Lower bounds from spin-reflection positivity for a 13-site piece of the square lattice in the attractive Hubbard model

The sites, with one orbital each, lie on a square grid:

 1   2   3   4
 5   6   7   8
         9  10  11
            12  13

The 17 nearest-neighbour bonds are 1–2–3–4, 5–6–7–8, 9–10–11, 12–13, 1–5, 2–6, 3–7, 4–8, 7–9, 8–10, 10–12 and 11–13. The Hamiltonian is H = −t Σ hᵢⱼ + U Σ nᵢ↑nᵢ↓, where hᵢⱼ = Σσ (c†ᵢσ cⱼσ + h.c.) hops along a bond. Here t = 1 and U = −3, so energies are in units of t.

E(N) is the lowest energy of this finite lattice model with N electrons. We certify E(6) and its even neighbours.

Bounds are rounded outwards (lower ones down, upper ones up), unless marked ≈. Differences and percentages come from the printed numbers, and errors marked < are rounded up.

Every multiplet of 6 electrons has a state with three of each spin. Its amplitudes form a 286×286 matrix W, indexed by the up and down occupations a and b. H acts as L(W) = TW + WT + D∘W, where T is the one-body operator for three spinless fermions, ∘ multiplies entries and D(a, b) = −3a·b. So D is minus a Gram matrix.

Replacing a Hermitian W by |W| can't raise that term and changes no other, so some lowest state has W₀ ⪰ 0 (Lieb). If W ≻ 0 and L(W) ⪰ eW, then E(6) tr(W₀W) = tr(W₀L(W)) ≥ e tr(W₀W). This matrix form of Barta's bound needs only 286×286 factorizations for 81,796 amplitudes. The one-electron levels are ±2.858, ±2.231, ±1.599, ±0.965, ±0.544, ±0.264 and 0. W = 1 has L(W) = 2T − 9, so the lowest three give e ≈ 2×(−6.688) − 9 = −22.376. The best determinant found gives −15.63761 and a converged Lanczos vector −16.71896. Errors below are measured from the latter, as shares of the correlation energy between the two, 1.08135.

The matrix exp(−βT) is a number-projected BCS state, and multiplying its entries by exp(−gD), a Gutzwiller factor, keeps it positive. With tr W² = 1 and δ = 10⁻⁷ added to the diagonal, the largest e and the Rayleigh quotient bracket E(6) (a dash is below −100):

β | g = 0 | g = 0.05 | g = 0.1 | g = 0.2 | g = 0.3
0.3 | [−18.6, −14.4] | [−19.0, −13.9] | [−19.3, −13.5] | [−19.8, −12.6] | [−20.3, −11.8]
0.5 | [−26.3, −15.6] | [−17.9, −15.4] | [−18.2, −15.1] | [−18.8, −14.2] | [−19.4, −13.2]
0.7 | [−73, −16.01] | [−23.5, −16.05] | [−17.47, −15.91] | [−18.1, −15.2] | [−18.8, −14.2]
1.5 | [–, −15.89] | [−48, −16.27] | [−24.8, −16.51] | [−17.9, −16.48] | [−17.8, −15.85]
3 | [–, −15.6] | [−61, −16.05] | [−36, −16.35] | [−25.4, −16.54] | [−22.7, −16.13]
10 | [–, −15.5] | [–, −15.96] | [–, −16.27] | [–, −16.48] | [–, −16.10]

The best lower bound here, at β = 0.7 and g = 0.1, errs by 69%, and the best upper bound, at β = 3 and g = 0.2, by 17%. The latter state's own lower bound is worse than that of W = 1. Lanczos vectors grown from W = 1 needn't be positive, so δ is tuned for their lower bounds.

steps | least eigenvalue of W | δ | E(6) ≥ | error | E(6) ≤ | error
4 | −0.03 | 0.1 | −18.77 | 190% | −15.457 | 117%
8 | −0.01 | 0.1 | −18.25 | 142% | −16.579 | 13%
12 | −0.007 | 0.1 | −19.01 | 212% | −16.707 | 1.1%
16 | −3×10⁻⁴ | 0.003 | −17.53 | 75% | −16.71801 | 0.088%
24 | −10⁻⁸ | 3×10⁻⁴ | −16.88 | 15% | −16.71894 | 0.0018%
32 | 2×10⁻⁶ | 3×10⁻⁵ | −16.730 | 1.0% | −16.71896 | <0.0010%

After 86 Lanczos steps, W's eigenvalues begin 0.840, 0.241, 0.218, 0.192 and 0.164. With δ = 10⁻⁹ it proves −16.71897 ≤ E(6) ≤ −16.71896, in 0.4 s. Other sectors go the same way.

N | size of W | free electrons | E(N) ≥ | E(N) ≤ | E(N) − E(N − 2)
2 | 13 | −5.716 | −6.3776 | −6.3775 | –
4 | 78 | −10.178 | −11.9644 | −11.9643 | [−5.5869, −5.5867]
6 | 286 | −13.376 | −16.7190 | −16.7189 | [−4.7547, −4.7545]
8 | 715 | −15.306 | −20.7498 | −20.7497 | [−4.0309, −4.0307]
10 | 1287 | −16.394 | −24.3872 | −24.3871 | [−3.6375, −3.6373]

So at N = 6 the next pair costs 0.7236 to 0.7240 more than the last, against 1.268 for free electrons.